The ⁸L terms of h¹³ with a reversed quadrupole force: a test of Hund's first rule by pair counting

13 electrons occupy the 22 states of one l = 5 shell, without spin–orbit coupling. With n_λ the number of pairs of orbital angular momentum λ,
H = 100 n₀ − 84 n₁ − 49 n₂ − 72 n₃ − 14 n₄ − 6 n₅ + 49 n₆ + 41 n₇ + 59 n₈ − 18 n₉ − 39 n₁₀,
scaled and rounded from Coulomb repulsion on a sphere's surface, with the monopole part dropped and the quadrupole part reversed. Bound E, the lowest of the eleven ⁸L terms, and compare it with the term that Hund's rules pick.

Bounds are rounded outwards (lower ones down, upper ones up), the certificate's collected terms down, and the distance to Hund's term down. Gaps and percentages come from the printed numbers.

Hund's term ¹⁰M occurs once and contains the determinant with m = 5, …, −5 up and m = 5, 4 down. That has n₀ = 2/11, n₁ = 39/11, n₂ = 10/11, n₃ = 91/11, n₄ = 18/11, n₅ = 13, n₆ = 26/11, n₇ = 195/11, n₈ = 34/11, n₉ = 258/11 and n₁₀ = 42/11, so E(¹⁰M) ≈ −566.82.

Minimizing ⟨H⟩ over mean n_λ ≥ 0, under conditions that every state obeys, bounds E from below. Of the 78 pairs, spin 7/2 makes Y = n₁ + n₃ + n₅ + n₇ + n₉ = S(S + 1)/2 + 3·13·11/8 = 123/2 triplets. L = 8 fixes X = 2 n₁ + 6 n₂ + 12 n₃ + 20 n₄ + 30 n₅ + 42 n₆ + 56 n₇ + 72 n₈ + 90 n₉ + 110 n₁₀ at 72 + 13·11·30 = 4362. So E ≥ −3991.5, at n₁ = 747/22, n₉ = 303/11 and n₁₀ = 33/2. The squares of the charge and spin multipoles of rank k ≤ 10 can't be negative: G_k = 13 + 2 Σ R_k n_λ ≥ 0 and G′_k = 39 + 2 (Σ_(λ odd) − 3 Σ_(λ even)) R_k n_λ ≥ 0, with the 6j symbol R_k = 11(−1)^λ{5 5 λ; 5 5 k}. The nine holes form pairs too. In a channel of w = 2λ + 1 (singlet) or 3(2λ + 1) (triplet) states, reordering the operators counts h_λ = n_λ + w(1 − 2·13/22) ≥ 0 of them, so n₀ ≥ 2/11, n₁ ≥ 18/11, n₂ ≥ 10/11, n₃ ≥ 42/11, n₄ ≥ 18/11, n₅ ≥ 6, n₆ ≥ 26/11, n₇ ≥ 90/11, n₈ ≥ 34/11, n₉ ≥ 114/11 and n₁₀ ≥ 42/11. With v particles unpaired (the seniority), the quasi-spin Casimir gives n₀ = (13 − v)(11 − v)/44. The levels divide into 3 with v = 7 and 8 with v = 9, so n₀ ≤ 6/11.

Each step imposes the violated condition that raises the bound most. Only the closest runners-up are named, and bounds come from the unrounded minima.
1. Imposing n₇ ≥ 90/11 gives E ≥ −3300.2, at n₁ ≈ 30.79, n₇ = 90/11, n₉ ≈ 22.52 and n₁₀ = 33/2. In its place, G₁₀ (which was −44) would give −3445.2, G′₃ (which was −73) would give −3496.0 and G′₁ (which was −82) would give −3591.4.
2. G₁₀ = 13 + (352716 n₀ − 293930 n₁ + 203490 n₂ − 116280 n₃ + 54264 n₄ − 20349 n₅ + 5985 n₆ − 1330 n₇ + 210 n₈ − 21 n₉ + n₁₀)/176358 is −38.4 there. Imposing G₁₀ ≥ 0 gives E ≥ −2839.8, at n₂ ≈ 4.90, n₃ ≈ 28.20, n₇ = 90/11, n₉ ≈ 25.12 and n₁₀ ≈ 11.60. In its place, G′₁ (which was −82) would give −2900.0, n₈ ≥ 34/11 would give −2909.2 and G′₃ (which was −63) would give −2917.7.
3. G₆ = 13 + (13260 n₀ + 3978 n₁ − 5066 n₂ − 5032 n₃ + 2040 n₄ + 5015 n₅ − 1271 n₆ − 4878 n₇ + 4614 n₈ − 1665 n₉ + 225 n₁₀)/6630 is −24.1 there. Imposing G₆ ≥ 0 gives E ≥ −2402.6, at n₁ ≈ 15.74, n₂ ≈ 11.71, n₅ ≈ 1.78, n₇ = 90/11, n₉ ≈ 35.79 and n₁₀ ≈ 4.79. In its place, n₈ ≥ 34/11 would give −2485.9.
4. Imposing n₈ ≥ 34/11 gives E ≥ −2128.5, at n₁ ≈ 15.50, n₂ ≈ 11.45, n₃ ≈ 0.489, n₇ = 90/11, n₈ = 34/11, n₉ ≈ 37.33 and n₁₀ ≈ 1.96. In its place, n₆ ≥ 26/11 would give −2132.3.
5. Imposing n₆ ≥ 26/11 gives E ≥ −1863.2, at n₁ ≈ 15.06, n₂ ≈ 10.54, n₃ ≈ 0.130, n₆ = 26/11, n₇ = 90/11, n₈ = 34/11, n₉ ≈ 38.13 and n₁₀ ≈ 0.503. In its place, G₃ (which was −56) would give −1914.6.
6. G₃ = 13 − (2730 n₀ + 2184 n₁ + 1232 n₂ + 129 n₃ − 805 n₄ − 1260 n₅ − 1036 n₆ − 168 n₇ + 924 n₈ + 1260 n₉ − 900 n₁₀)/1365 is −54.8 there. Imposing G₃ ≥ 0 gives E ≥ −1655.5, at n₁ ≈ 2.84, n₂ ≈ 2.72, n₃ ≈ 15.29, n₅ ≈ 11.77, n₆ = 26/11, n₇ = 90/11, n₈ = 34/11, n₉ ≈ 23.42 and n₁₀ ≈ 8.32. In its place, G₅ (which was −19) would give −1721.1.
7. G₄ = 13 + (234 n₀ + 156 n₁ + 36 n₂ − 69 n₃ − 107 n₄ − 60 n₅ + 36 n₆ + 96 n₇ + 36 n₈ − 108 n₉ + 36 n₁₀)/117 is −8.10 there. Imposing G₄ ≥ 0 gives E ≥ −1367.1, at n₁ ≈ 3.98, n₂ ≈ 2.81, n₃ ≈ 12.58, n₅ ≈ 11.33, n₆ = 26/11, n₇ ≈ 11.97, n₈ = 34/11, n₉ ≈ 21.64 and n₁₀ ≈ 8.24. In its place, G₉ (which was −4.5) would give −1493.6.
8. Imposing n₄ ≥ 18/11 gives E ≥ −1214.1, at n₁ ≈ 4.12, n₂ ≈ 2.01, n₃ ≈ 11.75, n₄ = 18/11, n₅ ≈ 10.37, n₆ = 26/11, n₇ ≈ 13.33, n₈ = 34/11, n₉ ≈ 21.94 and n₁₀ ≈ 7.40. In its place, G′₁ (which was −5.6) would give −1307.0.
9. Imposing n₀ ≥ 2/11 gives E ≥ −1205.7, at n₀ = 2/11, n₁ ≈ 3.97, n₂ ≈ 1.73, n₃ ≈ 12.22, n₄ = 18/11, n₅ ≈ 10.14, n₆ = 26/11, n₇ ≈ 13.30, n₈ = 34/11, n₉ ≈ 21.87 and n₁₀ ≈ 7.50.
Now all 31 hold. For a certificate, subtract the conditions with rounded multipliers, collect terms, and give all 78 pairs the lowest coefficient:
H ≥ H − 58.624 G₁₀ − 4.7254 G₆ − 133.5 h₈ − 118.24 h₆ − 15.292 G₃ − 35.599 G₄ − 93.501 h₄ − 45.755 h₀ − 99.979 (Y − 123/2) − 0.48065 (X − 4362)
≥ 7613.612 − 113.068 n₀ − 113.068 n₁ − 113.068 n₂ − 113.068 n₃ − 113.069 n₄ − 113.069 n₅ − 113.071 n₆ − 113.069 n₇ − 113.068 n₈ − 113.068 n₉ − 113.069 n₁₀
≥ 7613.612 − 78·113.071 ≥ −1206.0. The unrounded certificate, which isn't printed, proves the stronger −1205.7.

The best ⁸L vector in 52 determinants, with n_λ ≈ 0.24, 3.69, 1.44, 8.79, 2.24, 12.00, 2.91, 15.59, 3.99, 21.43, 5.67, gives E ≤ −682.3. Its excess of 523.7 over −1206.0 comes from the certificate's terms (multiplier times value in the unrounded state), led by 58.624·2.49 for G₁₀ (28%), 133.5·0.902 for h₈ (23%), 35.599·2.33 for G₄ (16%), 118.24·0.544 for h₆ (12%) and 93.501·0.607 for h₄ (11%). The linear program (9 ms) leaves a gap of 454% of 115.4, that vector's distance to ¹⁰M. For O cubic in the fermion operators, O†O + OO† ≥ 0 has no three-body part. These T1 and T2 conditions (0.2 s) raise the bound to −915.6 (gap 202%).
So −348.8 ≤ E − E(¹⁰M) ≤ −115.4, with the lower bound from the run with T1 and T2, whose own certificate isn't printed. The trial state proves that ¹⁰M isn't the ground term.

Lower and upper bounds on the lowest term of each of these types, measured from ¹⁰M:
term | how many | linear program | + T1, T2 | at most
⁸G | 10 | −663.9 | −399.2 | −104.7
⁸H | 11 | −659.1 | −390.8 | −127.4
⁸I | 11 | −653.4 | −379.9 | −137.7
⁸K | 11 | −646.6 | −366.2 | −134.7
⁸L | 11 | −638.9 | −348.8 | −115.4
⁸M | 9 | −630.3 | −329.2 | −98.7
⁸N | 8 | −620.7 | −307.4 | −54.2
⁸O | 7 | −610.1 | −283.3 | −20.6
⁸Q | 5 | −593.5 | −256.9 | −7.9